Sharing out the kinetic energy in He₂H⁴⁺ as an evenly spaced chain

Nuclei 1–3, of charges 2, 1, 2, are fixed on the z axis at 0, 0.8 and 1.6. An electron in ℝ³, at distances r₁, r₂, r₃ from them, has H = −½Δ − 2/r₁ − 1/r₂ − 2/r₃ in atomic units. How well do fragments of fewer than 3 nuclei bound its ground energy E from below?

Bounds are rounded outwards (lower ones down, upper ones up). Gaps, and the percentages of them closed, come from the printed bounds.

The point group D∞h makes the sites within {1,3} equivalent. The distances are
site | to 1 | to 2 | to 3
1 | 0 | 0.8 | 1.6
2 | 0.8 | 0 | 0.8

If H is an average of Hamiltonians with charges on fewer sites, E is at least the average of their ground energies, since H's ground state is a trial state for each of these fragments. If each fragment's weight is shared among its images under D∞h, it's enough to match the total charges 4 on {1,3} and 1 on {2}. Single atoms do best with charge 5 each and the weights 4/5 and 1/5, which gives E ≥ −12.5. For more sites, a search with linear programs picks weights, and charges in steps of 0.5. Pairs are certified in spheroidal coordinates.

With nearest-neighbour pairs:
−½Δ − 4/r₁ − 1/r₂ (sites 0.8 apart) ≥ −9.266, weight 1
Its images average to H, so E ≥ −9.266.

With all pairs:
−½Δ − 2/r₁ − 2.5/r₂ (sites 0.8 apart) ≥ −5.925, weight 2/5
−½Δ − 2.5/r₁ − 2.5/r₃ (sites 1.6 apart) ≥ −4.976, weight 2/5
−½Δ − 3/r₁ − 3/r₃ ≥ −6.627, weight 1/5
The charges add up: (2/5)(2) + (2/5)(5) + (1/5)(6) = 4 on {1,3}; (2/5)(2.5) = 1 on {2}. So E ≥ −(2/5)(5.925) − (2/5)(4.976) − (1/5)(6.627) ≥ −5.686.

All 3 nuclei together, with 20 Sturmian shells each, give −5.0246 ≤ E ≤ −5.0218 in 0.2 s. Gaps are measured from −5.0218.
fragments | site sets tried | lower | gap/(−E) | previous gap closed | added time
atoms | 2 | −12.5 | 149% | – | –
nearest-neighbour pairs | 1 | −9.266 | 85% | 43% | 0.1 s
all pairs | 2 | −5.686 | 13% | 84% | 50 ms

By weight, the chosen pairs are 1.28 apart, against 1.07 over all 3 pairs. Searching again without one pair and its equivalents takes −5.686 to −9.266 for {1,3} and −5.918 for {1,2}. The pair bound lets each fragment choose its own state, with these uncertified moments:
state | ⟨−½Δ⟩ | ⟨1/r⟩ at 1,3 | ⟨1/r⟩ at 2
{1,2}, charges 2, 2.5 | 3.45 | 1.76 | 2.34
{1,3}, charges 2.5, 2.5 | 2.74 | 1.54 | –
{1,3}, charges 3, 3 | 3.95 | 1.76 | –
all 3 | 2.2 | 1.38 | 1.67
On average they pay 3.27 of kinetic energy for 8.96 of attraction, where the real state pays 2.2 for 7.2.

The nuclei repel by at least 7.499, so the −9.266 from nearest-neighbour pairs, unlike the atoms' bound, puts this geometry above −2, the energy of He⁺ and 2 distant bare nuclei.